Ising model on the square lattice, with J₁, J₂, J₃, J₅, J₆ and J₇

The infinite square lattice consists of the integer points (x, y), with metric R² = x² + y². Each site has a spin σ = ±1, and H = Σ J σᵢσⱼ, counting each pair once, with couplings labelled by symmetry class.

class | R² | example | pairs per site
1 | 1 | (0,0) to (1,0) | 2
2 | 2 | (0,0) to (1,1) | 2
3 | 4 | (0,0) to (2,0) | 2
5 | 8 | (0,0) to (2,2) | 2
6 | 9 | (0,0) to (3,0) | 2
7 | 10 | (0,0) to (3,1) | 4

Bound the ground-state energy per site, E₀, for (J₁, J₂, J₃, J₅, J₆, J₇) = (−6, −2, 1, 1, 1, 1), (4, 1, 2, 1, 1, 1), (10, 9, 7, −3, −3, −9) and (10, 1, 4, −1, 1, 2).

With spatial averages C = ⟨σᵢσⱼ⟩, the energy per site is E = 2J₁C₁ + 2J₂C₂ + 2J₃C₃ + 2J₅C₅ + 2J₆C₆ + 4J₇C₇. An inequality that holds in every state of a small cluster can be averaged over all the cluster's symmetry images. That makes it a linear constraint on these moments in any configuration, periodic or not. Below, a, b, c, … are the values on a cluster's sites, in order, and brackets give the classes of their pairs. Each step adds a constraint that the last optimum violates, and minimizes E again. The steps were picked from a wider search, with the final certificate known.

For (−6, −2, 1, 1, 1, 1), E = −12C₁ − 4C₂ + 2C₃ + 2C₅ + 2C₆ + 4C₇. Term by term, E ≥ −26 at the moments (C₁, C₂, C₃, C₅, C₆, C₇) = (1, 1, −1, −1, −1, −1).
On the straight row a (0,0), b (1,0), c (2,0) [ab, bc in class 1; ac in 3], ⟨(a−b+c)²⟩ = 3 − 4C₁ + 2C₃ ≥ 1, as the sum is odd, so L₁ = 1 − 2C₁ + C₃ ≥ 0. It was −2 at the last optimum; now linear programming gives E ≥ −22 at (1, 1, 1, −1, −1, −1).
On the triangle a (1,0), b (3,0), c (0,1) [ac in 2; ab in 3; bc in 7], (b+c−a)² ≥ 1 gives L₂ = 1 − C₂ − C₃ + C₇ ≥ 0. It was −2; now E ≥ −14 at (1, 1, 1, −1, −1, 1).
On (0,0), (1,0), (3,0) [ab in 1; bc in 3; ac in 6], (a−b+c)² ≥ 1 gives L₃ = 1 − C₁ − C₃ + C₆ ≥ 0. It was −2, but (1/3, 1, −1/3, −1, −1, −1/3) still reaches −14.
On (0,0), (1,1), (2,2) [ab, bc in 2; ac in 5], (a−b+c)² ≥ 1 gives L₄ = 1 − 2C₂ + C₅ ≥ 0. It was −2; now E ≥ −13 at (1/2, 0, 0, −1, −1/2, −1).
On (0,0), (3,1), (1,3) [bc in 5; ab, ac in 7], (a+b+c)² ≥ 1 gives L₅ = 1 + C₅ + 2C₇ ≥ 0. It was −2; now E ≥ −34/3 at (1/3, 2/3, −1/3, 1/3, −1, −2/3).
On (0,0), (2,0), (1,1) [ac, bc in 2; ab in 3], (a+b−c)² ≥ 1 gives L₆ = 1 − 2C₂ + C₃ ≥ 0. It was −2/3; now E ≥ −11 at (1/2, 1/2, 0, 0, −1/2, −1/2).
The certificate is E + 11 = 5L₁ + (3/2)L₂ + 2L₃ + (3/4)L₄ + (5/4)L₅ + (1/2)L₆, in which no term is negative. From above, a search of periodic cells suggests σ = −1 only where x − y ≡ 0, 1, 2, 3 mod 8 (8-site cell). Per cell 4 of 16, 4 of 16, 8 of 16, 8 of 16, 12 of 16 and 24 of 32 pairs are antiparallel, which matches the optimum, so E₀ = −11.
Relative to the ordering energy (a uniformly random configuration’s energy minus this one’s), 11, the gap went 136%, 100%, 27%, 27%, 18%, 3.0%, 0, and dropping one constraint reopens it to 64% (L₁), 27% (L₂), 27% (L₃), 9.1% (L₄), 18% (L₅) or 3.0% (L₆). For general couplings the multipliers are −J₁ − J₆ on L₁, (2J₇ − J₁ − J₂ − 2J₃ − 2J₅ − 3J₆)/2 on L₂, 2J₆ on L₃, (6J₅ − J₁ − J₂ − 2J₃ − 3J₆ − 6J₇)/4 on L₄, (J₁ + J₂ + 2J₃ + 2J₅ + 3J₆ + 6J₇)/4 on L₅ and (J₁ − J₂ + 2J₃ − 2J₅ + 3J₆ + 2J₇)/2 on L₆. Varying J₃ alone, the proof holds for 1/2 ≤ J₃ ≤ 5/2. Below 1/2 the structure is beaten by σ = −1 only where y ≡ 0, 1, 2 mod 6 (6-site cell), with moments (2/3, 1/3, 1/3, −1/3, 0, −1/3).

For (4, 1, 2, 1, 1, 1), E = 8C₁ + 2C₂ + 4C₃ + 2C₅ + 2C₆ + 4C₇. With L₁ to L₆, E ≥ −18 at (−1, −1, −1, −1, −1, 0).
On the sites of L₁, (a+b+c)² ≥ 1 gives L₇ = 1 + 2C₁ + C₃ ≥ 0. It was −2; now E ≥ −10 at (−1, −1, 1, −1, −1, 0).
On (0,0), (3,0), (0,1) [ac in 1; ab in 6; bc in 7], (a+b+c)² ≥ 1 gives L₈ = 1 + C₁ + C₆ + C₇ ≥ 0. It was −1, but (0, −1, −1, −1, −1, 0) still reaches −10.
On the sites of L₄, (a+b+c)² ≥ 1 gives L₉ = 1 + 2C₂ + C₅ ≥ 0. It was −2; now E ≥ −8 at (0, −1, −1, 1, 0, −1).
On (0,0), (3,1), (0,2) [ac in 3; ab, bc in 7], (a+b+c)² ≥ 1 gives L₁₀ = 1 + C₃ + 2C₇ ≥ 0. It was −2, but (0, 0, −1, −1, −1, 0) still reaches −8.
On (0,0), (2,0), (0,2) [ab, ac in 3; bc in 5], (a+b+c)² ≥ 1 gives L₁₁ = 1 + 2C₃ + C₅ ≥ 0. It was −2; now E ≥ −22/3 at (−1/3, −1/3, −1/3, −1/3, −1/3, −1/3).
On a (−1,−1), b (0,0), c (2,0), d (1,1), e (0,2) [ab, bd, cd, de in 2; bc, be in 3; ad, ce in 5; ac, ae in 7], ⟨(a+b+c+d+e)²⟩ = 5 + 8C₂ + 4C₃ + 4C₅ + 4C₇ ≥ 1, so L₁₂ = 1 + 2C₂ + C₃ + C₅ + C₇ ≥ 0. It was −2/3; now E ≥ −7 at (−1/2, 0, 0, −1, −1/2, 0).
The certificate is E + 7 = (1/2)L₅ + 3L₇ + 2L₈ + L₁₂ + (1/2)(1 + C₅). Take σ = −1 only where 2x + y ≡ 0, 1 mod 4 (4-site cell). Per cell 6 of 8, 4 of 8, 4 of 8, 8 of 8, 6 of 8 and 8 of 16 pairs are antiparallel, which matches the optimum, so E₀ = −7.
Relative to the ordering energy, 7, the gap went 157%, 43%, 43%, 14%, 14%, 4.8%, 0, and dropping one constraint reopens it to 7.1% (L₅), 57% (L₇), 43% (L₈) or 4.8% (L₁₂). The simpler choice of σ = −1 only where x − y ≡ 0 mod 3 (3-site cell) has moments (−1/3, 1/3, −1/3, 1/3, 1, −1/3), so the certificate's nonzero terms are L₅ = 2/3, L₈ = 4/3, L₁₂ = 4/3 and 1 + C₅ = 4/3, and it lies (1/2)·(2/3) + 2·(4/3) + 4/3 + (1/2)·(4/3) = 5 above the lower bound.

For (10, 9, 7, −3, −3, −9), E = 20C₁ + 18C₂ + 14C₃ − 6C₅ − 6C₆ − 36C₇. With L₁ to L₁₂, E ≥ −80 at (0, −1, −1, 1, 1, 1).
On the sites of L₁₀, (a−b+c)² ≥ 1 gives L₁₃ = 1 + C₃ − 2C₇ ≥ 0. It was −2; now E ≥ −72 at (−1, −1, 1, 1, 1, 1).
On (0,0), (1,0), (0,1) [ab, ac in 1; bc in 2], (a+b+c)² ≥ 1 gives L₁₄ = 1 + 2C₁ + C₂ ≥ 0. It was −2; now E ≥ −52 at (0, −1, 1, 1, 1, 1).
On (1,0), (0,1), (3,2) [ab in 2; ac in 5; bc in 7], (a+b−c)² ≥ 1 gives L₁₅ = 1 + C₂ − C₅ − C₇ ≥ 0. It was −2; now E ≥ −116/3 at (−1/3, −1/3, 1, −1/3, 1, 1).
On the sites of L₈, (a−b+c)² ≥ 1 gives L₁₆ = 1 + C₁ − C₆ − C₇ ≥ 0. It was −4/3; now E ≥ −69/2 at (−1/4, −1/2, −1/2, 1/4, 1/2, 1/4).
On the sites of L₆, (a+b+c)² ≥ 1 gives L₁₇ = 1 + 2C₂ + C₃ ≥ 0. It was −1/2; now E ≥ −67/2 at (−1/4, −1/2, 0, 0, 1/4, 1/2).
On a (2,−1), b (0,0), c (3,0), d (0,1), e (1,2) [bd in 1; ac, de in 2; ab, be in a further class 4, with R² = 5; ad, ce in 5; bc in 6; ae, cd in 7], ⟨(b+d+e−a−c)²⟩ = 5 + 2C₁ + 4C₂ − 4C₅ − 2C₆ − 4C₇ ≥ 1, so L₁₈ = 2 + C₁ + 2C₂ − 2C₅ − C₆ − 2C₇ ≥ 0. It was −1/2; now E ≥ −222/7 at (−2/7, −3/7, −1/7, −1/7, 2/7, 3/7).
On the centred square a (0,0), b (2,0), c (1,1), d (0,2), e (2,2) [ac, bc, cd, ce in 2; ab, ad, be, de in 3; ae, bd in 5], ⟨(a+b+c+d+e)²⟩ = 5 + 8C₂ + 8C₃ + 4C₅ ≥ 1, so L₁₉ = 1 + 2C₂ + 2C₃ + C₅ ≥ 0. It was −2/7; now E ≥ −379/12 at (−7/24, −5/12, 0, −1/6, 5/24, 1/2).
On the sites of L₅, (b+c−a)² ≥ 1 gives L₂₀ = 1 + C₅ − 2C₇ ≥ 0. It was −1/6; now E ≥ −345/11 at (−7/22, −4/11, −1/11, −1/11, 5/22, 5/11).
On a (0,0), b (1,0), c (2,0), d (0,1), e (1,1), f (2,1), g (1,3) [ab, ad, bc, be, cf, de, ef in 1; ae, bd, bf, ce in 2; ac, df, eg in 3; af, cd, dg, fg in 4; bg in 6; ag, cg in 7], ⟨(a+b+c+d+e+f−g)²⟩ = 7 + 14C₁ + 8C₂ + 2C₃ − 2C₆ − 4C₇ ≥ 1, so L₂₁ = 3 + 7C₁ + 4C₂ + C₃ − C₆ − 2C₇ ≥ 0. It was −21/11; now E ≥ −27 at (0, −1/2, 0, 0, 0, 1/2).
The certificate is E + 27 = (1/2)L₉ + (34/3)L₁₃ + (11/3)L₁₈ + (1/6)L₁₉ + (2/3)L₂₀ + (7/3)L₂₁. Take σ = −1 only where 3x − y ≡ 0, 1, 3, 6 mod 8 (8-site cell). Per cell 8 of 16, 12 of 16, 8 of 16, 8 of 16, 8 of 16 and 8 of 32 pairs are antiparallel, which matches the optimum, so E₀ = −27.
Relative to the ordering energy, 27, the gap went 196%, 167%, 93%, 43%, 28%, 24%, 17%, 17%, 16%, 0, and dropping one constraint reopens it to 40% (L₁₃), 6.8% (L₁₈), 0.18% (L₁₉), 2.1% (L₂₀) or 16% (L₂₁). Dropping just L₉ costs nothing. As C₁ = (1/6)L₁₃ − (1/6)L₁₈ − (1/6)L₁₉ − (1/6)L₂₀ + (1/6)L₂₁, any configuration within ε of E₀ has −ε ≤ C₁ ≤ (1/14)ε.

For (10, 1, 4, −1, 1, 2), E = 20C₁ + 2C₂ + 8C₃ − 2C₅ + 2C₆ + 8C₇. With L₁ to L₂₁, E ≥ −82/5 at (−3/5, 1/5, 1/5, 1, 1/5, −3/5).
On the sites of L₁₅, (b+c−a)² ≥ 1 gives L₂₂ = 1 − C₂ − C₅ + C₇ ≥ 0. It was −4/5; now E ≥ −46/3 at (−1/3, −1/3, −1/3, 1, −1/3, −1/3).
On a (0,−1), b (0,0), c (1,0), d (3,0), e (0,1) [ab, bc, be in 1; ac, ce in 2; ae, cd in 3; bd in 6; ad, de in 7], ⟨(a+b+c+d+e)²⟩ = 5 + 6C₁ + 4C₂ + 4C₃ + 2C₆ + 4C₇ ≥ 1, so L₂₃ = 2 + 3C₁ + 2C₂ + 2C₃ + C₆ + 2C₇ ≥ 0. It was −4/3; now E ≥ −74/5 at (−3/5, 1/5, 1/5, 1/5, 1/5, −3/5).
On a (0,−1), b (−1,0), c (0,0), d (3,0), e (0,1), f (2,1), add these lines, whose means follow the arrows:
  ac + bc + ce → 3C₁
  −df → −C₂
  ae − ef → 0, in class 3
  −af → −C₅
  cd → C₆
  ad + bf + de → 3C₇
Over 2⁶ states the least sum is −3, so L₂₄ = 3 + 3C₁ − C₂ − C₅ + C₆ + 3C₇ ≥ 0. It was −4/5; now E ≥ −14 at (−1/2, 0, 0, 1/2, 1/2, −1/2).
On a (0,0), b (1,0), c (0,1), d (1,1), e (2,2) [ab, ac, bd, cd in 1; ad, bc, de in 2; be, ce in 4; ae in 5], ⟨(a+b+c+d−e)²⟩ = 5 + 8C₁ + 2C₂ − 2C₅ − 4C₄ ≥ 1, so 2 + 4C₁ + C₂ − C₅ − 2C₄ ≥ 0. On a (0,−1), b (0,0), c (2,0), d (3,0), e (0,1) [ab, be, cd in 1; ae, bc in 3; ac, ce in 4; bd in 6; ad, de in 7], ⟨(a+b+c+d+e)²⟩ = 5 + 6C₁ + 4C₃ + 2C₆ + 4C₇ + 4C₄ ≥ 1, so 2 + 3C₁ + 2C₃ + C₆ + 2C₇ + 2C₄ ≥ 0. Adding these two cancels C₄ and leaves L₂₅ = 4 + 7C₁ + C₂ + 2C₃ − C₅ + C₆ + 2C₇ ≥ 0. It was −1/2; now E ≥ −66/5 at (−3/5, 1/5, 1/5, 1/5, 1, −3/5).
On a (0,0), b (1,0), c (0,1), d (1,1), e (2,2) [ab, ac, bd, cd in 1; ad, bc, de in 2; be, ce in 4; ae in 5], ⟨(a+b+c+d−e)²⟩ = 5 + 8C₁ + 2C₂ − 2C₅ − 4C₄ ≥ 1, so 2 + 4C₁ + C₂ − C₅ − 2C₄ ≥ 0. On a (1,−1), b (0,0), c (1,0), d (3,1), e (0,2) [ac, bc in 1; ab in 2; be in 3; cd, ce in 4; ad in 5; ae, bd, de in 7], ⟨(a+b+c+d+e)²⟩ = 5 + 4C₁ + 2C₂ + 2C₃ + 2C₅ + 6C₇ + 4C₄ ≥ 1, so 2 + 2C₁ + C₂ + C₃ + C₅ + 3C₇ + 2C₄ ≥ 0. Adding these two cancels C₄ and leaves L₂₆ = 4 + 6C₁ + 2C₂ + C₃ + 3C₇ ≥ 0. It was −4/5; now E ≥ −13 at (−1/2, 1/4, 0, 1/4, 1/2, −1/2).
The certificate is E + 13 = (11/4)L₇ + (3/2)L₁₀ + (1/4)L₂₄ + (7/4)L₂₅ + (1/4)L₂₆. Take σ = −1 only at (0,0), (2,0), (0,1), (3,1), (1,2), (0,3), (0,4), (1,4), with periods (2,2), (4,−4) (16-site cell). Per cell 24 of 32, 12 of 32, 16 of 32, 12 of 32, 8 of 32 and 48 of 64 pairs are antiparallel, which matches the optimum, so E₀ = −13.
Relative to the ordering energy, 13, the gap went 26%, 18%, 14%, 7.7%, 1.5%, 0, and dropping one constraint reopens it to 8.1% (L₇), 4.6% (L₁₀), 0.59% (L₂₄), 5.1% (L₂₅) or 1.5% (L₂₆). For general couplings the multipliers are (6J₁ − 17J₂ + 4J₃ + 15J₅ − 14J₆ − 4J₇)/8 on L₇, (J₂ + 4J₃ + J₅ + 2J₆ + 4J₇ − 2J₁)/4 on L₁₀, −2J₅ − 2J₆ on L₂₂, (2J₁ − 7J₂ − 4J₃ + 9J₅ + 6J₆ + 4J₇)/8 on L₂₄, (7J₂ + 4J₃ + 10J₆ − 2J₁ − 9J₅ − 4J₇)/8 on L₂₅ and (2J₁ + J₂ − 4J₃ + J₅ − 10J₆ + 4J₇)/8 on L₂₆. Varying J₇ alone, the proof holds for 3/2 ≤ J₇ ≤ 11/2.

The searches whose results were kept took 1 s.